A two-dimensional exciton near a dielectric interface

At the distance d = 0.5 begins a medium with 3 times the permittivity, so v = 1/r − 0.5/√(r² + 1). In excitonic units the relative motion in the continuum plane has H = −½∇² + V, with V = −v. Enclose E, the third level with angular momentum m = 0.

Bounds are rounded outwards (lower ones down, upper ones up), and coefficients so as to raise the parabola. Gaps and percentages come from the printed numbers.

Near 0, v ≈ 1/r − 0.5, and far out v ≈ 0.5/r + 0.25/r³. Since V ≥ −1/r, the Coulomb level with two nodes, n = 5/2, gives E ≥ −1²/(2·2.5²) = −2/25. V is concave in r², so it lies below the parabola −0.01531 + 0.000002127r² that touches at r = 49. Its frequency is ω = √0.000004254, so E ≤ −0.01531 + 5ω ≤ −0.00499.

Some values, each from the unrounded v:
r | r·v | V | parabola
0.5 | 0.776 | −1.55 | −0.0153
2 | 0.553 | −0.276 | −0.0153
4 | 0.515 | −0.129 | −0.0153
8 | 0.504 | −0.0630 | −0.0152
10 | 0.502 | −0.0502 | −0.0151
20 | 0.501 | −0.0250 | −0.0145
40 | 0.500 | −0.0125 | −0.0119
80 | 0.500 | −0.00625 | −0.00170

Temple's E ≥ ⟨H⟩ − variance/(ρ − ⟨H⟩) needs a floor ρ under all but three levels of m = 0. Counting nodes in a staircase below V gives ρ = −0.0122.

Lehmann's and Ritz's bounds from (1 + (α − 2)r)exp(−αr), with a geometric sequence of α chosen afresh in each row. The moments (uncertified) are Ritz's, and the variance is that of the mixture with the highest Temple bound. Gaps are relative to the binding at the best upper bound.
functions | first α | ratio | ⟨r⟩ | ⟨v⟩ | variance | lower | upper | gap/binding | seconds, given the α
3 | 0.12 | 3 | 19.8 | 0.0389 | 2.7e-5 | −0.0258 | −0.0233 | 0.10 | 0.03
4 | 0.04 | 3 | 19.0 | 0.0413 | 2.9e-5 | −0.0258 | −0.0236 | 0.089 | 0.04
5 | 0.09 | 2 | 15.4 | 0.0526 | 1.2e-5 | −0.02474 | −0.02461 | 0.0053 | 0.05
7 | 0.2 | 1.5 | 15.5 | 0.0516 | 4.0e-7 | −0.024691 | −0.024658 | 0.0013 | 0.07
10 | 0.08 | 1.5 | 15.5 | 0.0516 | 1.7e-8 | −0.02465940 | −0.02465858 | 3.3e-5 | 0.08
14 | 0.2 | 1.2 | 15.5 | 0.0516 | 3.7e-10 | −0.024658868 | −0.024658838 | 1.2e-6 | 0.2
19 | 0.09 | 1.3 | 15.5 | 0.0516 | 1.0e-12 | −0.024658839086 | −0.024658839022 | 2.6e-9 | 0.1

So −0.024658839086 ≤ E ≤ −0.024658839022. Half of the variance comes from r < 9.0 with three functions, and from r < 57 with 19. Relative to the binding energy, the earlier lower bound falls short of the best upper one by 224% (Coulomb).

Varying d:
d | parabola | lower | upper
0.175 | −0.00498 | −0.022968 | −0.022967
0.35 | −0.00498 | −0.023975 | −0.023974
0.5 | −0.00499 | −0.024659 | −0.024658
0.7 | −0.00499 | −0.025574 | −0.025572
1.4 | −0.005 | −0.028808 | −0.028806